The second electron miniband of an InGaAs-based superlattice with four layers in 16 nm

At zero in-plane momentum, an electron's envelope u(z) has H = −(d/dz) p (d/dz) + V, with p = (38.1/m) meV nm² for a relative mass m. These model layers repeat without end:

layer | material | d (nm) | V (meV) | m
1 | In0.52Al0.48As | 2 | 520 | 0.075
2 | In0.53Ga0.47As | 6 | 0 | 0.043
3 | In0.52Al0.48As | 1 | 520 | 0.075
4 | In0.53Ga0.47As | 7 | 0 | 0.043

Enclose miniband 2 for all Bloch vectors, in meV.

All bounds are rounded outwards (lower ones down, upper ones up). Widths, gaps and percentages come from the printed bounds.

A free (Neumann) cut lets u jump, so it can only lower the levels. A hard (Dirichlet) one forces u = 0, and can only raise them. Neither leaves any dependence on the Bloch vector. Cutting all four interfaces leaves boxes with levels V + p(jπ/d)², from j = 0 if free and j = 1 if hard. Here p ≈ 508.0, 886.0, 508.0, 886.0 and pπ²/d² ≈ 1253, 242.9, 5014, 178.5. Rounded outwards, the free levels start 0, 0, 178 and the hard ones 179, 243, 714.

Cutting through the middles of layers 1 and 3 leaves two wells.

between layers | lowest free levels ≥ | lowest hard levels ≤
1 and 3 | 68.4, 324.3 | 134.0, 550.1
3 and 1 | 57.0, 263.6 | 105.9, 431.9

Sorted, these put miniband 2 in [68.4, 134.0] and miniband 3 above 263.6, which proves a gap between them.

Each level is certified by a count. A layer's solution with end values u and w gives ⟨H − E⟩ = a(u² + w²) − 2buw, where q = √(|E − V|/p), a = pq cot qd and b = pq/sin qd (hyperbolic if E < V). Adding these forms gives an exact Schur complement, a cyclic matrix in which neighbouring interfaces couple by −b (the last by +b if u is antiperiodic). So the levels below E number Σ ⌊qd/π⌋, over layers with E > V, plus that matrix's negative pivots (Wittrick–Williams).

By Floquet theory the bottom of miniband 2 is the second antiperiodic level. At E = 100.3, with p and q unrounded in the later columns:

layer | E − V | q | qd | a | b
1 | −419.7 | 0.9089 | 1.818 | 486.75 | 154.00
2 | 100.3 | 0.3365 | 2.019 | −143.24 | 330.74
3 | −419.7 | 0.9089 | 0.909 | 640.75 | 444.25
4 | 100.3 | 0.3365 | 2.355 | −297.49 | 421.16

From the interface before layer 1, the diagonal is 189.26, 343.51, 497.51, 343.26 and the corner entry 421.16. These rounded entries have pivots 189, 218, −3.8, 351, of the same signs as the exact ones, so the count is 0 + 1 = 1 and the bottom is above 100.3.

The top of miniband 2 is the second periodic level. At E = 120.7:

layer | E − V | q | qd | a | b
1 | −399.3 | 0.8866 | 1.773 | 477.12 | 157.49
2 | 120.7 | 0.3691 | 2.215 | −245.38 | 408.85
3 | −399.3 | 0.8866 | 0.887 | 634.61 | 447.08
4 | 120.7 | 0.3691 | 2.584 | −523.94 | 617.62

From the interface before layer 1, the diagonal is −46.82, 231.74, 389.23, 110.67 and the corner entry −617.62. These rounded entries have pivots −46.8, 761, 170, −41.9, of the same signs as the exact ones, so the count is 0 + 2 = 2 and the top is below 120.7.

Bisecting on the same count gives the levels for each choice of cut:

cut at | bottom ≥ | top ≤ | excess over the last row's width | time
every interface | 0 | 243 | 1096% | –
every barrier | 68.4 | 134.0 | 223% | 0.2 s
middle of layer 1 only | 99.4 | 121.3 | 7.8% | 60 ms on average
middle of layer 2 only | 95 | 285 | 835% | –
middle of layer 3 only | 77.3 | 125.1 | 135% | –
middle of layer 4 only | 79 | 287 | 924% | –
no cut | 100.33 | 120.64 | – | 38 ms

The free cut in layer 3 loses about 23 at the bottom. Adding γu² just after it and subtracting γu² just before it changes nothing in the uncut crystal, but makes the bound 97.02 at γ = −470, 100.33 at γ = −950 and 98.08 at γ = −1900 meV nm. These γ are chosen from the uncut crystal's edge state, as about half, once and twice its p(du/dz)/u ≈ −947 there.

With no cut, the bottom is also at most 100.34 and the top at least 120.63, so the width lies in [20.29, 20.31]. Miniband 1 ends in [72.05, 72.06], so the gap below lies in [28.27, 28.29]. Miniband 3 starts in [287.00, 287.01], so the gap above lies in [166.36, 166.38].